Temple's bound by hand for the lowest Pᵉ level of charges −1, −1, +3 with masses 5, 1, ∞

Particles 1, 2 and 3 have charges −1, −1, +3 and masses 5, 1, ∞, and move in continuous space. With ħ = 1,
H = p₁²/10 + p₂²/2 − 3/r₁ − 3/r₂ + 1/r₁₂,
where r₁ and r₂ are measured from particle 3.
The Pᵉ sector has L = 1 and even parity. It has no s orbitals, so its continuum starts at E∞ = −5.625, the 2p energy of the pair (1, 3). Enclose its lowest level E₁ with a single exponential, relative to the binding energy B = E∞ − E₁.

Bounds are rounded outwards (lower ones down, upper ones up). Gaps and the final percentages come from the printed numbers.

The next level. Removing the positive term 1/r₁₂ lowers the first levels to −6.75 (2p2p), −6.125 (2p3p), −5.90625 (2p4p) and −5.805 (2p5p). On 2p2p, 2p3p and 2p4p, r₁₂ has the matrix D ≈ [1.706, −0.5805, −0.2415; −0.5805, 4.184, −1.248; −0.2415, −1.248, 7.677], and by Cauchy–Schwarz 1/r₁₂ is at least the operator that is D⁻¹ on them and 0 elsewhere (Bazley's projection). Adding D⁻¹ to their energies gives [−6.125750, 0.097180, 0.035435; 0.097180, −5.858686, 0.046350; 0.035435, 0.046350, −5.767341], with eigenvalues −6.1583, −5.8595 and −5.7339. 2p5p and the higher states stay put, so, rounding down, E₂ ≥ −5.86. With no level in between, (H − E₁)(H + 5.86) ≥ 0, which is Temple's E₁ ≥ ⟨H⟩ − σ²/(−5.86 − ⟨H⟩) for a state with ⟨H⟩ < −5.86 and variance σ².

An uncorrelated function. Take φ = A exp(−7.5r₁ − r₂), with wⱼ = xⱼ + iyⱼ, A = w₁z₂ − z₁w₂ and θᵢ the angle at particle i:
Hφ/φ = −6.125 − 1/r₂ + 1/r₁₂.
Here ⟨1/r₂⟩ = 0.5 and ⟨1/r₁₂⟩ ≈ 0.49173, so ⟨H⟩ ≈ −6.12500 − 0.50000 + 0.49173 = −6.13327, which rounds up to −6.1332. Also ⟨1/r₁₂²⟩ ≈ 0.31834, ⟨1/r₂²⟩ = 1/3 and ⟨1/(r₂r₁₂)⟩ = 26805/83521. The covariances of 1/r₂ and 1/r₁₂ are
[0.08333, 0.07507; 0.07507, 0.07654].
Weighted by the coefficients in Hφ/φ, the diagonal gives 0.08333 + 0.07654 and the cross terms −0.15014, so σ² ≈ 0.00973. Subtracting 0.00973/0.2732 gives −6.1689 ≤ E₁ ≤ −6.1332.

A correlated function. Take φ = A exp(−7.5r₁ − 1.1r₂ + 0.1r₁₂):
Hφ/φ = −6.236 − 0.8/r₂ + 0.76/r₁₂ + 0.15 cos θ₁ + 0.11 cos θ₂.
Here ⟨1/r₂⟩ ≈ 0.500829, ⟨1/r₁₂⟩ ≈ 0.490885, ⟨cos θ₁⟩ ≈ 0.144236 and ⟨cos θ₂⟩ ≈ 0.983426, so ⟨H⟩ ≈ −6.236000 − 0.400663 + 0.373073 + 0.021635 + 0.108177 = −6.133778, which rounds up to −6.1337. The covariances of 1/r₂, 1/r₁₂, cos θ₁ and cos θ₂ are
[0.08405, 0.07505, 0.02001, −0.006547; 0.07505, 0.07589, −8.861e-4, −0.006042; 0.02001, −8.861e-4, 0.1965, −0.001611; −0.006547, −0.006042, −0.001611, 0.001316].
Weighted by the coefficients in Hφ/φ, the diagonal gives 0.053792 + 0.043834 + 0.004421 + 0.000016 and the cross terms −0.096176, so σ² ≈ 0.00589. Subtracting 0.00589/0.2737 gives −6.1553 ≤ E₁ ≤ −6.1337.

For scale, a separate calculation with 111 Hylleraas terms gives −6.13470997 ≤ E₁ ≤ −6.13470900, whose upper end gives B ≈ 0.510. These are several choices of exp(−αr₁ − βr₂ + γr₁₂), some tuned on a coarse grid:
choice | α, β, γ | E₁ ≤ | σ² | E₁ ≥ | gap/B
hydrogenic | 7.5, 1.5, 0 | −6.0261 | 0.1588 | −6.983 | 1.9
tuned for ⟨H⟩ at γ = 0 | 7.5, 1, 0 | −6.1332 | 0.00973 | −6.1689 | 0.070
tuned for Temple at γ = 0 | 7.5, 1, 0 | −6.1332 | 0.00973 | −6.1689 | 0.070
tuned for ⟨H⟩ | 7.5, 1.1, 0.05 | −6.1338 | 0.006462 | −6.1575 | 0.046
tuned for Temple | 7.5, 1.1, 0.1 | −6.1337 | 0.00589 | −6.1553 | 0.042
exact cusps | 7.5, 1.5, 5/12 | −6.1187 | 0.0743 | −6.406 | 0.56

One more term, ψ = (1 + t f) A exp(−7.5r₁ − 1.1r₂ + 0.1r₁₂), with t chosen for the lower bound:
f | t | E₁ ≤ | σ² | E₁ ≥ | gap/B
r₁₂ | −0.02 | −6.1341 | 0.00543 | −6.1540 | 0.039
r₁₂² | −0.0073 | −6.13392 | 0.004764 | −6.1514 | 0.034
r₁r₂ cos θ₃ | 0.02 | −6.1340 | 0.00434 | −6.1499 | 0.031
r₂ | −0.034 | −6.1340 | 0.00560 | −6.1545 | 0.040
(r₁₂ − r₂) | −0.019 | −6.13386 | 0.00566 | −6.1546 | 0.041
The table leaves out f = (r₁ − r₂)², r₁r₂, r₁ and r₂², each of which removes under 3% of the lower bound's error. For f = r₁r₂ cos θ₃, in Lehmann's form, E₁ ≥ −5.86 + ‖(H + 5.86)ψ‖²/⟨ψ|H + 5.86|ψ⟩ ≈ −5.86 − (0.08084 − 0.1414t + 3.475t²)/(0.2738 + 0.02264t − 0.7633t²), which at t = 0.02 is at least −6.1499.

Measured from −6.13470900, that function's upper bound is 0.14% of B higher and its lower bound 3.0% lower, against 120% without repulsion. Bazley's small matrix itself gives E₁ ≥ −6.159, which is 4.8% lower.